Free energy of the three-state Potts ferromagnet on the pyrochlore lattice with two types of bond

The infinite pyrochlore lattice has sites A, B, C and D in each cell (x,y,z). With a bare letter meaning cell 0, the bonds of type 1 are the translates of A–B, A–C, A–D, B–C, B–D and C–D; those of type 2 are the translates of A–B(−1,0,0), A–C(0,−1,0), A–D(0,0,−1), B–C(1,−1,0), B–D(1,0,−1) and C–D(0,1,−1). Each site has one of the colours a, b, c, and δᵢⱼ is 1 for equal colours and 0 otherwise. The Boltzmann weight has a factor (3/2)^δᵢⱼ for each bond of type 1 and 2^δᵢⱼ for each bond of type 2. Z sums these weights on a box of N sites with free boundaries. Bound p = lim (ln Z)/N, which is −βf per site.

Bounds are rounded outwards (lower ones down, upper ones up). Gaps and percentages come from the printed numbers.

Give the states a, b, c independent probabilities (7/8, 1/16, 1/16) on every site. By Gibbs–Bogoliubov, p is at least any state's entropy plus its mean log weight, here 0.46341 + 1.16016 ln(3/2) + 1.16016 ln 2, so p ≥ 1.7379.

Order the sites by z, then y, then x, then letter, and write the weight as a product of one factor W per site, which depends on that site and on a few earlier ones, its shield. Summing over the last site turns its W into a number R(shield), and so on backwards, so each site multiplies Z by between min R and max R. Moving a positive factor from some sites in one W to their translates in another leaves p unchanged, and can make R more even. Each site is numbered 0, and its shield 1, 2, … is the first k of its list.
A: B(−1,0,0), C(0,−1,0), D(0,0,−1), D(0,1,−1), C(1,−1,0), D(1,0,−1), D(1,1,−1), D(−1,0,0), D(1,−1,0)
B: A, C(1,−1,0), D(1,0,−1), D(0,1,−1), D(1,1,−1), C(2,−1,0), D(2,0,−1), D(1,−1,0), D(−1,0,0)
C: B, A, D(0,1,−1), D(0,2,−1), D(−1,2,−1), D(1,1,−1), C(−1,0,0), D(−1,1,−1), D(−1,0,0)
D: C, B, A, D(−1,0,0), D(1,−1,0), D(0,−1,0), D(1,1,−1), D(2,−1,0), D(0,1,−1)
Shield states are listed up to permuting the colours.

With nothing moved, only the sites that interact with site 0 matter.
A: W = 2^(δ₀₁ + δ₀₂ + δ₀₃), so R(aaa) = 8 + 2 = 10, R(aab) = R(aba) = R(abb) = 4 + 2 + 1 = 7, R(abc) = 3×2 = 6.
B: W = (3/2)^δ₀₁ · 2^(δ₀₂ + δ₀₃), so R(aaa) = 6 + 2 = 8, R(aab) = R(aba) = 3 + 2 + 1 = 6, R(abb) = 3/2 + 4 + 1 = 13/2, R(abc) = 3/2 + 2×2 = 11/2.
C: W = (3/2)^(δ₀₁ + δ₀₂) · 2^δ₀₃, so R(aaa) = 9/2 + 2 = 13/2, R(aab) = 9/4 + 2 + 1 = 21/4, R(aba) = R(abb) = 3 + 3/2 + 1 = 11/2, R(abc) = 2×3/2 + 2 = 5.
D: W = (3/2)^(δ₀₁ + δ₀₂ + δ₀₃), so R(aaa) = 27/8 + 2 = 43/8, R(aab) = R(aba) = R(abb) = 9/4 + 3/2 + 1 = 19/4, R(abc) = 3×3/2 = 9/2.
Hence 6 × 11/2 × 5 × 9/2 ≤ e^(4p) ≤ 10 × 8 × 13/2 × 43/8, and 1.652 ≤ p ≤ 1.984.

At k = 3, move factors from 1,2 of A to 0,2 of B; 1,3 of A to 0,3 of B; 2,3 of A to 0,3 of C; 2,3 of B to 0,3 of C; 1,2 of D to 0,1 of C and 1,3 of D to 0,2 of C.
A: W = 2^(δ₀₁ + δ₀₂ + δ₀₃) · (5/6)^(δ₁₂ + δ₁₃ + δ₂₃), so R(aaa) = 125/27 + 2×125/216 = 625/108, R(aab) = R(aba) = R(abb) = 10/3 + 5/3 + 5/6 = 35/6, R(abc) = 3×2 = 6.
B: W = (3/2)^δ₀₁ · 2^(δ₀₂ + δ₀₃) · (6/5)^(δ₀₂ + δ₀₃) · (3/4)^δ₂₃, so R(aaa) = 162/25 + 2×3/4 = 399/50, R(aab) = R(aba) = 18/5 + 12/5 + 1 = 7, R(abb) = 9/8 + 108/25 + 3/4 = 1239/200, R(abc) = 3/2 + 2×12/5 = 63/10.
C: W = (3/2)^(δ₀₁ + δ₀₂) · 2^δ₀₃ · (6/5)^δ₀₃ · (4/3)^δ₀₃ · (15/14)^(δ₀₁ + δ₀₂), so R(aaa) = 8.27 + 2 = 10.27, R(aab) = 2.583 + 3.200 + 1 = 6.783, R(aba) = R(abb) = 5.143 + 1.607 + 1 = 7.750, R(abc) = 2×1.607 + 3.200 = 6.414.
D: W = (3/2)^(δ₀₁ + δ₀₂ + δ₀₃) · (14/15)^(δ₁₂ + δ₁₃), so R(aaa) = 147/50 + 2×196/225 = 2107/450, R(aab) = R(aba) = 21/10 + 7/5 + 14/15 = 133/30, R(abb) = 3/2 + 9/4 + 1 = 19/4, R(abc) = 3×3/2 = 9/2.
Hence, rounding outwards, 625/108 × 1239/200 × 6.414 × 133/30 ≤ e^(4p) ≤ 6 × 399/50 × 10.27 × 19/4, and 1.731 ≤ p ≤ 1.940.

Next, arbitrary moved factors are optimized for each side separately, the lower one by a local search. The upper bound is then the Markov entropy decomposition, which replaces the entropy per site by that of a site given its shield. Gaps are relative to Δ = p − 1.6479, the gain over uniformly random states, which is 0.163 at the midpoint of the best bounds.
k | shield states | p ≥ | p ≤ | gap/Δ | time
3 | 20 | 1.769 | 1.903 | 82% | 0.2 s
4 | 56 | 1.773 | 1.882 | 67% | 0.3 s
5 | 164 | 1.777 | 1.864 | 53% | 0.3 s
6 | 488 | 1.786 | 1.840 | 33% | 0.8 s
7 | 1,460 | 1.791 | 1.834 | 26% | 3 s
8 | 4,376 | 1.794 | 1.829 | 21% | 15 s
9 | 13,124 | 1.795 | 1.826 | 19% | 13 s

The Bethe approximation, 1.7665, lies 17% of Δ below the best lower bound. At k = 6, the upper bound is 1.984 with nothing moved, no better with one-site factors, 1.846 with pairs, 1.842 with triples and 1.840 with four-site factors, as with all factors.

The local distribution that attains the k = 9 upper bound has, uncertified, ⟨δᵢⱼ⟩ = 0.564 on type 1 and ⟨δᵢⱼ⟩ = 0.669 on type 2, against 0.773 and 0.773 in the product state. With the weight 2^(δᵢⱼ) changed to w^(δᵢⱼ), the bounds on p are these.
w | product state ≥ | k = 6 ≥ | k = 6 ≤
5/4 | 1.412 | 1.4559 | 1.4597
3/2 | 1.504 | 1.568 | 1.585
5/3 | 1.556 | 1.641 | 1.669
2 | 1.737 | 1.786 | 1.840
5/2 | 2.024 | 2.041 | 2.093
3 | 2.279 | 2.290 | 2.326
5 | 3.026 | 3.027 | 3.050